Bazley's bounds for two particles in a three-dimensional trap, with van der Waals repulsion

Two particles in ℝ³ have H = ½(p₁² + p₂² + r₁² + r₂²) + V in oscillator units, with V = 50/r⁶ at distance r. E is the second level with relative angular momentum 0 (as for bosons) and an unexcited centre of mass.

Bounds are rounded outwards (lower ones down, upper ones up). Gaps come from the printed numbers.

Write the state as f(r) times the free exp(−r²/4). On f, H = 3 + K + V, and means ⟨…⟩ have the weight r² exp(−r²/2). Here Krᵏ = k rᵏ − k(k + 1) rᵏ⁻², so Kr² = −6 + 2r². ⟨Krᵏ⟩ = 0 gives ⟨r²⟩ = 3, ⟨r⁴⟩ = 15, ⟨r⁶⟩ = 105, ⟨r⁸⟩ = 945 and ⟨r¹⁰⟩ = 10395.

K has eigenfunctions f₀ = 1 and f₁ = 1 − (1/3)r², at 0 and 2, and ⟨f₁²⟩ = ⟨1 − (2/3)r² + (1/9)r⁴⟩ = 1 − 2 + 5/3 = 2/3. If P projects on the first n, Schwarz's inequality gives Bazley's V ≥ P(PV⁻¹P)⁻¹P. K plus this smaller operator is an n × n matrix with all other levels untouched, so its levels are lower bounds. V⁻¹ = r⁶/50 needs
⟨f₀|r⁶|f₀⟩ = ⟨r⁶⟩ = 105
⟨f₀|r⁶|f₁⟩ = ⟨r⁶ − (1/3)r⁸⟩ = 105 − 315 = −210
⟨f₁|r⁶|f₁⟩ = ⟨r⁶ − (2/3)r⁸ + (1/9)r¹⁰⟩ = 105 − 630 + 1155 = 630.
Normalized, V⁻¹ ≈ [[2.100, −5.144], [−5.144, 18.90]], which is inverted before rounding.
For n = 2, inverting and adding K gives [[1.4286, 0.3888], [0.3888, 2.1587]], with second eigenvalue 1.79365 + √(0.36505² + 0.3888²) ≈ 2.327 < 4, so E − 3 ≥ 2.326.

Against the weight's r², ⟨r⁻⁶⟩ diverges, so first-order theory gives no upper bound. Here are the bounds on E − 3, with gaps relative to V's shift of this level, about 1.99.
n | lower | below the final upper bound
2 | 2.326 | 83%
3 | 3.664 | 16%
4 | 3.816 | 8.6%
8 | 3.867 | 6.0%
16 | 3.9798 | 0.34%
32 | 3.9849 | 0.082%
Inner projections and Rayleigh–Ritz on 24 powers of r, odd ones included and the trial ones starting at r² (0.24 s), give 3.986480 ≤ E − 3 ≤ 3.986535. Altogether 6.986480 ≤ E ≤ 6.986535.